Free energy of the lattice gas on the square lattice with two types of bond

The infinite square lattice has sites A and B in each cell (x,y). With a bare letter meaning cell 0, the bonds of type 1 are the translates of A–A(0,1), A–B and B–B(0,1); those of type 2 are the translates of A–B(−1,0). Each site holds n = 0 or 1 particles. The Boltzmann weight has a factor (3/5)^(nᵢnⱼ) for each bond of type 1, 3^(nᵢnⱼ) for each bond of type 2 and 2^nᵢ for each site. Z sums these weights on a box of N sites with free boundaries. Bound p = lim (ln Z)/N, which is −βf per site.

Bounds are rounded outwards (lower ones down, upper ones up). Gaps and percentages come from the printed numbers.

Give the states 0, 1 independent probabilities (2/5, 3/5) on every site. By Gibbs–Bogoliubov, p is at least any state's entropy plus its mean log weight, here 0.67301 + (27/50) ln(3/5) + (9/50) ln 3 + (3/5) ln 2, so p ≥ 1.0108.

Order the sites by y, then x, then letter, and write the weight as a product of one factor W per site, which depends on that site and on a few earlier ones, its shield. Summing over the last site turns its W into a number R(shield), and so on backwards, so each site multiplies Z by between min R and max R. Moving a positive factor from some sites in one W to their translates in another leaves p unchanged, and can make R more even. Each site is numbered 0, and its shield 1, 2, … is the first k of its list.
A: B(−1,0), A(0,−1), B(0,−1), A(1,−1), B(1,−1), A(−1,0), A(2,−1), B(−2,0), B(2,−1), A(−2,0), A(3,−1)
B: A, B(0,−1), A(1,−1), B(1,−1), A(2,−1), B(−1,0), B(2,−1), A(−1,0), A(3,−1), B(−2,0), B(3,−1)

With nothing moved, only the sites that interact with site 0 matter.
A: W = (3/5)^(n₀n₂) · 3^(n₀n₁) · 2^n₀, so R(00) = 1 + 2 = 3, R(01) = 1 + 6/5 = 11/5, R(10) = 1 + 6 = 7, R(11) = 1 + 18/5 = 23/5.
B: W = (3/5)^(n₀n₁ + n₀n₂) · 2^n₀, so R(00) = 1 + 2 = 3, R(01) = R(10) = 1 + 6/5 = 11/5, R(11) = 1 + 18/25 = 43/25.
Hence 11/5 × 43/25 ≤ e^(2p) ≤ 7 × 3, and 0.665 ≤ p ≤ 1.523.

At k = 2, move factors from 2 of A to 0 of A; 1 of A to 0 of B; 1 of B to 0 of A and 2 of B to 0 of B.
A: W = (3/5)^(n₀n₂) · 3^(n₀n₁) · 2^n₀ · (17/23)^(n₀ − n₂) · (10/19)^n₁ · (8/11)^n₀, so R(00) = 1 + 1.075 = 2.075, R(01) = 1.353 + 0.873 = 2.226, R(10) = 0.526 + 1.698 = 2.224, R(11) = 0.712 + 1.378 = 2.090.
B: W = (3/5)^(n₀n₁ + n₀n₂) · 2^n₀ · (19/10)^n₀ · (11/8)^(−n₀ + n₁ + n₂), so R(00) = 1 + 2.764 = 3.764, R(01) = R(10) = 1.375 + 2.280 = 3.655, R(11) = 1.891 + 1.881 = 3.772.
Hence, rounding outwards, 2.075 × 3.655 ≤ e^(2p) ≤ 2.226 × 3.772, and 1.013 ≤ p ≤ 1.064.

At k = 3, move factors from 2 of A to 0 of A; 1 of A to 0 of B; 1 of B to 0 of A; 3 of B to 0 of A; 2 of B to 0 of B and 1,2 of A to 0,3 of B.
A: W = (3/5)^(n₀n₂) · 3^(n₀n₁) · 2^n₀ · (23/29)^(n₀ − n₂) · (29/59)^n₁ · (43/59)^n₀ · (35/38)^n₀ · (73/64)^(n₁n₂), so R(000) = R(001) = 1 + 1.065 = 2.065, R(010) = R(011) = 1.2609 + 0.8055 ≈ 2.066, R(100) = R(101) = 0.492 + 1.570 = 2.062, R(110) = R(111) = 0.707 + 1.355 = 2.062.
B: W = (3/5)^(n₀n₁ + n₀n₂) · 2^n₀ · (59/29)^n₀ · (59/43)^(−n₀ + n₁ + n₂) · (38/35)^n₃ · (64/73)^(n₀n₃), so R(000) = 1 + 2.966 = 3.966, R(001) = 1.08571 + 2.82275 ≈ 3.908, R(010) = R(100) = 1.372 + 2.441 = 3.813, R(011) = R(101) = 1.490 + 2.324 = 3.814, R(110) = 1.883 + 2.010 = 3.893, R(111) = 2.044 + 1.913 = 3.957.
Hence, rounding outwards, 2.061 × 3.813 ≤ e^(2p) ≤ 2.067 × 3.966, and 1.030 ≤ p ≤ 1.052.

Next, arbitrary moved factors are optimized for each side separately, the lower one by a local search. The upper bound is then the Markov entropy decomposition, which replaces the entropy per site by that of a site given its shield. Gaps are relative to Δ = p − 0.9855, the gain over uniformly random states, which is 0.0545 at the midpoint of the best bounds.
k | shield states | p ≥ | p ≤ | gap/Δ | time
2 | 8 | 1.018 | 1.058 | 73% | 0.2 s
3 | 16 | 1.0373 | 1.0439 | 12% | 0.2 s
4 | 32 | 1.0393 | 1.0408 | 2.8% | 0.2 s
5 | 64 | 1.03961 | 1.04040 | 1.4% | 0.2 s
7 | 256 | 1.03992 | 1.04009 | 0.31% | 0.3 s
9 | 1,024 | 1.039989 | 1.040018 | 0.053% | 1 s
11 | 4,096 | 1.0400007 | 1.0400063 | 0.010% | 26 s

Adding B(0,−1) for A and A(1,−1) for B at k = 3 divides the gap by 6.1, while adding B(1,−1) for A and A(2,−1) for B at k = 5 removes 47% of it. The Bethe approximation, 1.03937, lies 1.2% of Δ below the best lower bound. At k = 7, the upper bound is 1.523 with nothing moved, 1.0577 with one-site factors, 1.04024 with pairs and 1.04009 with triples, as with all factors.

The local distribution that attains the k = 11 upper bound has, uncertified, ⟨nᵢnⱼ⟩ = 0.324 on type 1, ⟨nᵢnⱼ⟩ = 0.420 on type 2 and ⟨nᵢ⟩ = 0.596, against 0.360, 0.360 and 0.600 in the product state. With the weight 2^(nᵢ) changed to w^(nᵢ), the bounds on p are these.
w | product state ≥ | k = 7 ≥ | k = 7 ≤
5/4 | 0.750 | 0.78195 | 0.78216
3/2 | 0.845 | 0.87672 | 0.87692
5/3 | 0.903 | 0.93455 | 0.93475
2 | 1.010 | 1.03992 | 1.04009
5/2 | 1.151 | 1.17787 | 1.17800
3 | 1.273 | 1.297776 | 1.297863
5 | 1.650 | 1.666243 | 1.666269